First hole band in a continuum model of WSe₂/MoS₂ at 1°

Take a moiré period of 7.6 nm and a mass of 0.43 mₑ, rounded so that a wave p = (h, j), in reciprocal vectors 60° apart, costs 81|p|² = 81(h² + hj + j²) meV. Summing over g = (1, 0), (−1, 1), (0, −1), and with illustrative couplings, one valley's holes see −10 Σ cos(g·r + 45°). K is (1/3, 1/3). With bands E₁(k) ≤ E₂(k) ≤ …, bound the first one's width W and the gap Δ = min E₂ − max E₁.

Bounds not marked as approximate are rounded outwards (lower ones down, upper ones up), scaled squared distances up and margins down. Percentages and bounds on W and Δ come from the printed numbers.

The potential is at least −21.3, so H ≥ 81|p|² − 21.3. Using that on the waves beyond a cutoff, in the Schur complement, gives a lower matrix to set against Ritz's. At Γ and ±K, combine each wave with its turns by 120°, which takes (1, 0) to (−1, 1), and by 240°, weighted by 1, ωᵐ and ω²ᵐ, with ω = exp(2πi/3). H conserves this rotation index m, and the waves with |p|² ≤ 1/3 give these small matrices:

k | m | diagonal entry | lowest level ≤ | with more waves
Γ | 0 | 0 | 0 | [−1.7, −1.6]
Γ | 1 | – | – | [75.7, 75.8]
Γ | 2 | – | – | [75.7, 75.8]
K | 0 | 27 − 10 cos 45° ≈ 19.93 | 20.0 | [19.0, 19.1]
K | 1 | 27 − 10 cos 165° ≈ 36.66 | 36.7 | [35.1, 35.2]
K | 2 | 27 − 10 cos 285° ≈ 24.41 | 24.5 | [24.0, 24.1]

Time reversal gives −K the levels of K, with m = 1 and 2 exchanged. In the whole zone |k| ≤ 1/√3, and one lower matrix serves for all levels below 73 if the omitted waves lie higher:

waves | omitted waves at least | upper − lower for E₁ and E₂ at the corners
13 | 81(√4 − 1/√3)² − 21.3 ≈ 143 | up to about 0.37
19 | 81(√7 − 1/√3)² − 21.3 ≈ 325 | up to about 0.00098

The symmetry k → −k, the rotations and a mirror with complex conjugation leave 1/12 of the zone, a triangle with corners Γ = (0, 0), M = (1/2, 0) and K = (1/3, 1/3). Cut it into cells, and let μ ≤ E₁ be the lower matrix's least eigenvalue. For any point c, μ − 81|k − c|² is concave in k, so its least value at the corners bounds the whole cell. With rounded entries, four triangles give E₁ ≥ −1.8:

corners | μ there | c | 81 × squared distance to c | least difference
Γ, (1/4, 0), (1/12, 1/12) | −1.7, 3.1, −0.1 | (0.01, 0) | 0.1, 4.7, 1.5 | −1.8
(1/12, 1/12), (1/4, 0), (1/6, 1/6) | −0.1, 3.1, 4.7 | (1/12, 1/12) | 0, 1.7, 1.7 | −0.1
(1/6, 1/6), M, K | 4.7, 14.3, 19.0 | (1/6, 1/6) | 0, 6.8, 6.8 | 4.7
(1/4, 0), M, (1/6, 1/6) | 3.1, 14.3, 4.7 | (1/4, 0) | 0, 5.1, 1.7 | 3.0

From above, freeze each cell's lowest state at its centre. Its energy is convex in k, so the corners prove E₁ ≤ 22.3:

corners | frozen state's energy there
Γ, M, (1/6, 1/6) | −1.3, 17.8, 4.8
(1/6, 1/6), (1/3, 1/12), (1/4, 1/4) | 4.9, 9.5, 12.6
(1/4, 1/4), (1/3, 1/12), K | 12.6, 9.9, 22.3
(1/3, 1/12), M, K | 10.8, 15.4, 21.6

E₂ is bounded from below like E₁, after adding to the lower matrix a large multiple of the projector on the centre's lowest state, which has rank one. Conversely, E₁ ≤ −1.6925 at Γ, E₁ ≥ 19.0736 at K and E₂ ≤ 22.6950 at M, so Δ ≤ 3.6214 and W ≥ 20.7661. The slack is the distance to that, as a share of it. Now bisect the worst cell repeatedly, each half keeping its parent's bound if that is better. Here the corner values and distances aren't rounded.

triangles, at most | min E₁ ≥ | max E₁ ≤ | min E₂ ≥ | W ≤ | slack | time
4 | −1.7 | 22.3 | 19.7 | 24.0 | 16% | 70 ms
16 | −1.70 | 19.29 | 22.33 | 20.99 | 1.1% | 0.2 s
64 | −1.6951 | 19.0743 | 22.6943 | 20.7694 | 0.016% | 1.0 s

So 20.7661 ≤ W ≤ 20.7694 and 3.6200 ≤ Δ ≤ 3.6214 meV. The band is isolated, with Δ/W ≥ 0.17, and has m = 0, 0 and 0 at Γ, K and −K.

As the amplitude varies from its 10 meV, these are the lowest state's m and the least margin by which it lies below the next:

amplitude | Γ | K | −K
2 | 0, by 79 | 0, by 0.91 | 0, by 0.91
6 | 0, by 75 | 0, by 2.8 | 0, by 2.8
20 | 0, by 67 | 0, by 10 | 0, by 10
60 | 0, by 70 | 0, by 39 | 0, by 39